⁹⁶Pd in the f5/2–p3/2–p1/2–g9/2 shell model with a surface delta force, spin 1

⁹⁶Pd is modelled as 18 protons outside an inert ⁷⁸Ni core, in the finite basis of the orbits 0f5/2, 1p3/2, 1p1/2 and 0g9/2 at ε = 0, 1.1, 2.5 and 4 MeV. They interact only through the surface delta force −4πA δ(Ω₁₂), with all radial integrals set to 1 and A = 0.2 MeV. Bound E, the lowest of the 45 levels with spin I = 1 and either parity.

Bounds are rounded outwards (lower ones down, upper ones up). Gaps come from the printed numbers, and each set of other percentages is rounded to sum to 100%, counting any unlisted rest.

Some diagonal elements of the interaction V, in MeV:
p3/2–p3/2, J = 0, 2: −0.40, −0.08
p3/2–p1/2, J = 1, 2: 0, −0.16
p3/2–g9/2, J = 3…6: −0.38, 0, −0.12, 0
p1/2–p1/2, J = 0: −0.20
p1/2–g9/2, J = 4, 5: 0, −0.18
g9/2–g9/2, J = 0, 2, 4, 6, 8: −1.00, −0.24, −0.13, −0.07, −0.04
Between J = 0 pairs in f5/2, p3/2, p1/2, g9/2, V ≈ [−0.60, −0.49, −0.35, −0.77; −0.49, −0.40, −0.28, −0.63; −0.35, −0.28, −0.20, −0.45; −0.77, −0.63, −0.45, −1.00].

Average over all determinants of (f5/2)⁶ (p3/2)⁴ (p1/2)² (g9/2)⁶. Pair counts times means of the unrounded V are 15·(−0.1200) for f5/2–f5/2, 24·(−0.1000) for f5/2–p3/2, 12·(−0.1000) for f5/2–p1/2, 36·(−0.1000) for f5/2–g9/2, 6·(−0.1333) for p3/2–p3/2, 8·(−0.1000) for p3/2–p1/2, 24·(−0.1000) for p3/2–g9/2, 1·(−0.2000) for p1/2–p1/2, 12·(−0.1000) for p1/2–g9/2 and 15·(−0.1111) for g9/2–g9/2. With Σε = 33.4, this centroid, taken without regard to spin, is 17.33.

H is the sum over 153 pairs of V + (ε₁ + ε₂)/17, whose lowest eigenvalues are at least −1.956 (J = 0⁺), −0.742 (J = 2⁺), −0.293 (J = 4⁺), −0.142 (J = 3⁻), −0.106 (J = 5⁻), −0.059 (J = 7⁻), 0.014 (J = 4⁺), 0.027 (J = 2⁺) and 0.064 (J = 1⁺). So E ≥ 153·(−1.956) ≥ −299.27. By Yang's bound one pair state holds at most 18·6/(2·22) = 27/11 pairs, so filling the multiplets gives E ≥ (27/11)·(−1.956) + (135/11)·(−0.742) + (243/11)·(−0.293) + (189/11)·(−0.142) + 27·(−0.106) + (405/11)·(−0.059) + (243/11)·0.014 + (135/11)·0.027 + (9/11)·0.064 ≥ −27.17.

Minimizing ⟨H⟩ over two-body density matrices that obey necessary conditions gives a lower bound. Coupled to good angular momentum, the matrix has 65 entries, with ⟨I²⟩ = 2 (which fixes the spin only on average). D, Q and G require ⟨O†O⟩ ≥ 0 for O = aa, a†a† and a†a, and T1 and T2 require ⟨O†O + OO†⟩ ≥ 0 for a†a†a† and a†a†a, in blocks labelled by the rank and parity of O. Where a row's optimum clearly violates a block not yet imposed, one is named.
conditions | blocks, largest size | E ≥ | gap | violated eigenvalue | time
D | 13, 6 | −170.66 | 8615% | G(1⁺): −16 | 30 ms
DQ | 26, 6 | 12.56 | 287% | G(3⁺): −0.42 | 40 ms
DG | 29, 9 | 15.33 | 161% | Q(0⁺): −0.076 | 80 ms
DQG | 42, 9 | 15.63 | 148% | T2(3/2⁺): −0.068 | 90 ms
+T1 | 63, 16 | 15.63 | 148% | T2(3/2⁺): −0.068 | 0.2 s
+T2 | 88, 50 | 15.65 | 147% | – | 0.9 s
From above, diagonalization in the better parity sector (329 states, 0.3 s) gives 18.88. So 15.65 ≤ E ≤ 18.88 MeV, with the lower bound from the +T2 row, whose own certificate isn't printed. Gaps to that upper bound are shares of 2.20 MeV, the depth of V's lowest eigenvalue.

In the trial state, the DQG certificate's squares make up its gap of 3.25 MeV (G 99%, Q 1%). Of its 16 G blocks, these matter most. Listed, from unrounded values, are the lowest eigenvalue at the DQ optimum, the MeV lost if the block is dropped, its squares' value in the trial state, and the main transitions in its leading square.
block | eigenvalue | loss | value | transitions
(1⁺) | −0.25 | 0.038 | 0.45 | 41% p3/2→f5/2, 24% f5/2→p3/2, 18% f5/2→f5/2
(3⁺) | −0.42 | 0.025 | 0.86 | 35% p1/2→f5/2, 32% f5/2→f5/2, 14% p3/2→f5/2
(4⁻) | −0.23 | 0.0093 | 0.68 | 46% g9/2→p1/2, 29% g9/2→f5/2, 21% g9/2→p3/2
(2⁻) | −0.09 | 0.0085 | 0.02 | 98% g9/2→f5/2
(3⁻) | −0.13 | 0.0065 | 0.02 | 58% g9/2→p3/2, 40% g9/2→f5/2

The orbits' occupations (uncertified), and the number of pairs in the fullest J = 0 state:
optimum | f5/2 | p3/2 | p1/2 | g9/2 | pairs
DQ | 5.81 | 3.78 | 1.75 | 6.66 | 4.10
DQG | 5.96 | 3.96 | 1.94 | 6.14 | 1.89
+T1 | 5.96 | 3.96 | 1.94 | 6.14 | 1.89
+T2 | 5.96 | 3.96 | 1.94 | 6.14 | 1.89
diagonalization | 5.99 | 3.99 | 1.02 | 7.00 | 1.00

The lowest level of each of these spins, with the same H, has these two lower bounds and upper bound:
I | DQG | +T2 | E ≤
0 | 15.61 | 15.63 | 15.64
1 | 15.63 | 15.65 | 18.88
2 | 15.66 | 15.70 | 16.58
3 | 15.71 | 15.77 | 17.38
4 | 15.77 | 15.87 | 16.72
5 | 15.85 | 16.00 | 17.32
6 | 15.95 | 16.15 | 16.78
Above the I = 0 level, I = 2 lies at 0.06 to 0.95, I = 4 lies at 0.23 to 1.09 and I = 6 lies at 0.51 to 1.15 MeV, and I = 1, 3 and 5 lie above it too. A mixture of the I = 0 and 6 trial states has the same ⟨I²⟩ as I = 1 and an energy of at most 15.70, so no further positivity condition could lift that spin's bound above that energy.